Proving Temple's hypothesis for ¹A₁g, ³A₁g and ³Eu in LiH₄⁵⁺ (centred square, R = 2.5 bohr)

Two electrons move in the continuum around fixed nuclei: H(1), H(2), H(3) and H(4) go round a square, at a distance R from Li at its centre, where R = 2.5. In atomic units Ĥ = h₁ + h₂ + 1/r₁₂, with h = −∇²/2 − 3/r_Li − 1/r_H(1) − 1/r_H(2) − 1/r_H(3) − 1/r_H(4). Energies omit the nuclear repulsion, 4·3/2.5 + 4·1/3.536 + 2·1/5 ≈ 6.331. The point group is D4h, with Li at (0, 0, 0) and H(1) at (2.50, 0, 0) and the others placed by symmetry. In each of the sectors ¹A₁g (totally symmetric), ³A₁g and ³Eu (transforming like x), the levels are E₀ ≤ E₁ ≤ …, with each multiplet counted once. How much repulsion must a bound on E₁ keep for Temple's inequality to bound E₀?

Bounds are rounded outwards (lower ones and ρ down, upper ones up). Gaps and widths come from the printed numbers, and the gaps are rounded up.

For a normalized ψ of K symmetrized correlated Gaussians, λ = ⟨Ĥ⟩ is an upper bound and r = (Ĥ − λ)ψ is the residual. If λ < ρ ≤ E₁, then (Ĥ − E₀)(Ĥ − ρ) ≥ 0, which gives Temple's E₀ ≥ λ − ‖r‖²/(ρ − λ). Even with half its kinetic energy, h is certified to stay above −12.8. So with T the electrons' kinetic energy and any s > 0, Ĥ + c ≥ (T + s)/2 for c = 25.6 + s/2. Dividing the product by Ĥ + c discounts the residual's short wavelengths, and gives the weighted bound E₀ ≥ λ − μ(ρ + c)/(ρ − λ) for a certified μ ≥ 2⟨r|(T + s)⁻¹|r⟩. Both norms are rounded up far enough to cover the rounding of λ.

The states of h below −1.11 are counted by the eigenvalues above 1 of its Birman–Schwinger kernel. Expanding that in 1925 Sturmians, with a bound on the rest, shows that eigenvalue number 30 is at most 0.98, so there are only 29: 6×a₁g + 5×eu + 3×a₂u + 2×b₁g + 2×b₂g + 2×eg + b₂u + b₁u. Gaussian orbitals |i⟩ approximate those, and a₂u + 2×a₁g + 2×eu + b₁g more, marked °, allow for correlation. Bounds on their residuals prove h ≥ Σ eᵢ|i⟩⟨i| − 1.11(1 − P), where P projects on all 37. These are the main ones used below, with their radius about the centre of charge, their mean inverse distance from each kind of centre (which shows where they sit) and their e:

orbital | √⟨r²⟩ | ⟨1/r_Li⟩ | ⟨1/r_H(1)⟩ | e
1a₁g | 0.578 | 3.00 | 0.40 | −6.102
1eu | 1.83 | 0.72 | 0.44 | −2.816
2a₁g | 2.07 | 0.75 | 0.45 | −2.770
2eu | 2.7 | 0.58 | 0.47 | −1.953
3a₁g | 2.5 | 0.59 | 0.42 | −1.931
4a₁g | 3.2 | 0.48 | 0.31 | −1.606
3eu | 3.2 | 0.37 | 0.36 | −1.531
4eu | 3.5 | 0.33 | 0.29 | −1.280
5a₁g | 4.0 | 0.32 | 0.34 | −1.190
5eu | 4.6 | 0.33 | 0.27 | −1.146
6a₁g | 4.2 | 0.34 | 0.27 | −1.140
7a₁g° | 2.3 | 2.06 | 0.48 | −0.769
8a₁g° | 3.1 | 1.10 | 0.60 | −0.353
7eu° | 2.4 | 1.37 | 0.38 | −0.281

Without repulsion a configuration has its bare energy, the sum of its e. A state with an electron outside P is only known to lie above −6.102 − 1.11 = −7.212, a ceiling on every bound from these orbitals. Bazley's projection restores part of the repulsion: by Cauchy–Schwarz, 1/r₁₂ is at least the operator that is (Q r₁₂ Q)⁻¹ on a set Q of configurations and 0 elsewhere, so that replacement lowers every level. A bound is set either by an eigenvalue of the matrix inside Q or by something left outside. Q starts from the lowest two configurations. Each later step adds the lowest one outside if that holds the bound down, and otherwise the one that gains most at that step. The first few give a certificate: with their bare energies D on a diagonal and a rounded matrix M ≥ Q r₁₂ Q, completing squares in D + M⁻¹ − x leaves as many negative ones as there are eigenvalues below x. That is done with the exact M⁻¹ and shown rounded, without terms under 0.0005, and rounding M and x can leave it a little below the table's row for the same configurations. The conclusions use each table's last row, and not these short certificates. Each table also shows how far below λ the two bounds on E₀ fall with that ρ, rounded up.

¹A₁g has 8·9/2 (a₁g⊗a₁g) + 7·8/2 (eu⊗eu) + 4·5/2 (a₂u⊗a₂u) + 3·4/2 (b₁g⊗b₁g) + 2·3/2 (b₂g⊗b₂g) + 2·3/2 (eg⊗eg) + 1·2/2 (b₂u⊗b₂u) + 1·2/2 (b₁u⊗b₁u) = 88 configurations. With K = 128 (81 s), λ = −10.48098886, ‖r‖² = 0.303, s = 5, c = 28.1 and μ = 4.61×10⁻⁷.

added to Q | its bare energy | ρ set by | ρ | ρ − λ | Temple gap | weighted gap
nothing |  | 1a₁g 2a₁g | −8.872 | 1.60898886 | 0.189 | 0.00000551
(1a₁g)² | −6.102 − 6.102 = −12.204 | 1a₁g 2a₁g | −8.872 | 1.60898886 | 0.189 | 0.00000551
1a₁g 2a₁g | −6.102 − 2.770 = −8.872 | Q's matrix | −8.349 | 2.13198886 | 0.143 | 0.00000428
1a₁g 4a₁g | −6.102 − 1.606 = −7.708 | Q's matrix | −8.333 | 2.14798886 | 0.142 | 0.00000425
1a₁g 7a₁g° | −6.102 − 0.769 = −6.871 | Q's matrix | −8.320 | 2.16098886 | 0.141 | 0.00000422
1a₁g 3a₁g | −6.102 − 1.931 = −8.033 | Q's matrix | −8.308 | 2.17298886 | 0.140 | 0.00000420
1a₁g 8a₁g° | −6.102 − 0.353 = −6.455 | Q's matrix | −8.301 | 2.17998886 | 0.139 | 0.00000419
all 88 |  | Q's matrix | −8.280 | 2.20098886 | 0.138 | 0.00000416

Dropping the repulsion already gives ρ > λ. For the first three, with x = −8.334:

rows of M | rows of M⁻¹, to four decimals | diagonal of D + M⁻¹ − x
0.730  −0.210  −0.085 | 1.4249  0.1648  0.0653 | −2.4451
−0.210  2.004  −0.474 | 0.1648  0.5371  0.0881 | −0.0009
−0.085  −0.474  3.049 | 0.0653  0.0881  0.3435 | 0.9695

The quadratic form is about −2.445(v₁ − 0.067v₂ − 0.027v₃)² + 0.971(v₃ + 0.095v₂)² + 0.0014v₂². Outside Q nothing is below 1a₁g 3a₁g at −8.033, so E₁ ≥ −8.334, against the table's −8.333.

³A₁g has 8·7/2 (a₁g⊗a₁g) + 7·6/2 (eu⊗eu) + 4·3/2 (a₂u⊗a₂u) + 3·2/2 (b₁g⊗b₁g) + 2·1/2 (b₂g⊗b₂g) + 2·1/2 (eg⊗eg) = 60 configurations. With K = 128 (81 s), λ = −8.335373, ‖r‖² = 0.343, s = 10, c = 30.6 and μ = 3.41×10⁻⁶.

added to Q | its bare energy | ρ set by | ρ | ρ − λ | Temple gap | weighted gap
nothing |  | 1a₁g 3a₁g | −8.033 | 0.302373 | 1.14 | 0.000255
1a₁g 2a₁g | −6.102 − 2.770 = −8.872 | 1a₁g 3a₁g | −8.033 | 0.302373 | 1.14 | 0.000255
1a₁g 3a₁g | −6.102 − 1.931 = −8.033 | 1a₁g 4a₁g | −7.708 | 0.627373 | 0.547 | 0.000125
1a₁g 4a₁g | −6.102 − 1.606 = −7.708 | Q's matrix | −7.603 | 0.732373 | 0.469 | 0.000108
1a₁g 6a₁g | −6.102 − 1.140 = −7.242 | Q's matrix | −7.593 | 0.742373 | 0.463 | 0.000106
1a₁g 8a₁g° | −6.102 − 0.353 = −6.455 | Q's matrix | −7.588 | 0.747373 | 0.459 | 0.000105
1a₁g 7a₁g° | −6.102 − 0.769 = −6.871 | Q's matrix | −7.582 | 0.753373 | 0.456 | 0.000105
all 60 |  | Q's matrix | −7.573 | 0.762373 | 0.450 | 0.000103

Dropping the repulsion already gives ρ > λ. For the first three, with x = −7.605:

rows of M | rows of M⁻¹, to four decimals | diagonal of D + M⁻¹ − x
2.04  −0.39  −0.46 | 0.5223  0.0791  0.0751 | −0.7447
−0.39  2.45  0.13 | 0.0791  0.4211  −0.0060 | −0.0069
−0.46  0.13  3.06 | 0.0751  −0.0060  0.3383 | 0.2353

The quadratic form is about −0.745(v₁ − 0.106v₂ − 0.101v₃)² + 0.243(v₃ + 0.008v₂)² + 0.0015v₂². Outside Q nothing is below 1a₁g 5a₁g at −7.292, so E₁ ≥ −7.605, against the table's −7.603.

³Eu has 8·7 (a₁g⊗eu) + 7·3 (eu⊗b₁g) + 7·2 (eu⊗b₂g) + 4·2 (a₂u⊗eg) + 2·1 (eg⊗b₂u) + 2·1 (eg⊗b₁u) = 103 configurations. With K = 128 (55 s), λ = −8.315331, ‖r‖² = 0.383, s = 10, c = 30.6 and μ = 7.88×10⁻⁶.

added to Q | its bare energy | ρ set by | ρ | ρ − λ | Temple gap | weighted gap
nothing |  | 1a₁g 2eu | −8.055 | 0.260331 | 1.48 | 0.000683
1a₁g 1eu | −6.102 − 2.816 = −8.918 | 1a₁g 2eu | −8.055 | 0.260331 | 1.48 | 0.000683
1a₁g 2eu | −6.102 − 1.953 = −8.055 | 1a₁g 3eu | −7.633 | 0.682331 | 0.562 | 0.000266
1a₁g 3eu | −6.102 − 1.531 = −7.633 | Q's matrix | −7.603 | 0.712331 | 0.538 | 0.000255
1a₁g 5eu | −6.102 − 1.146 = −7.248 | Q's matrix | −7.589 | 0.726331 | 0.528 | 0.000250
1a₁g 7eu° | −6.102 − 0.281 = −6.383 | Q's matrix | −7.569 | 0.746331 | 0.514 | 0.000244
1eu 3a₁g | −2.816 − 1.931 = −4.747 | Q's matrix | −7.568 | 0.747331 | 0.513 | 0.000243
all 103 |  | Q's matrix | −7.556 | 0.759331 | 0.505 | 0.000240

Dropping the repulsion already gives ρ > λ. For the first three, with x = −7.604:

rows of M | rows of M⁻¹, to four decimals | diagonal of D + M⁻¹ − x
1.819  −0.570  −0.185 | 0.5952  0.1342  0.0337 | −0.7188
−0.570  2.520  0.036 | 0.1342  0.4271  0.0030 | −0.0239
−0.185  0.036  3.120 | 0.0337  0.0030  0.3225 | 0.2935

The quadratic form is about −0.719(v₁ − 0.187v₂ − 0.047v₃)² + 0.295(v₃ + 0.032v₂)² + 0.0009v₂². Outside Q nothing is below 1a₁g 4eu at −7.382, so E₁ ≥ −7.604, against the table's −7.603.

Below, E₀ is enclosed by λ and the smallest gap. Separate Ritz calculations bound E₁ from above. The width of E₀'s enclosure is given relative to the ionization energy (the ion's ground energy, from a separate trial function, less this level's upper bound: −6.100 + 10.480 = 4.380 for ¹A₁g, −6.100 + 8.335 = 2.235 for ³A₁g, −6.100 + 8.315 = 2.215 for ³Eu).

sector | leading configurations of E₀ → E₁ (uncertified) | E₀ | width | E₁ | E₁ − E₀
¹A₁g | (1a₁g)² (96%) → 1a₁g 2a₁g (90%) | [−10.48099302, −10.48098886] | 0.000095% | [−8.28, −8.244] | [2.200, 2.237]
³A₁g | 1a₁g 2a₁g (97%) → 1a₁g 3a₁g (94%) | [−8.335476, −8.335373] | 0.0046% | [−7.573, −7.552] | [0.762, 0.784]
³Eu | 1a₁g 1eu (94%) → 1a₁g 2eu (89%) | [−8.315571, −8.315331] | 0.011% | [−7.556, −7.531] | [0.759, 0.785]

The second Ritz value of ψ's Gaussians, −8.230 in ¹A₁g and −7.533 in ³A₁g, is above E₁ and would be a false ρ. The lowest triplet is ³A₁g, as the same methods give ³Eu ≥ −8.315571, ³A₂u ≥ −8.026, ³B₁g ≥ −8.007 and at least −7.586 in every other sector.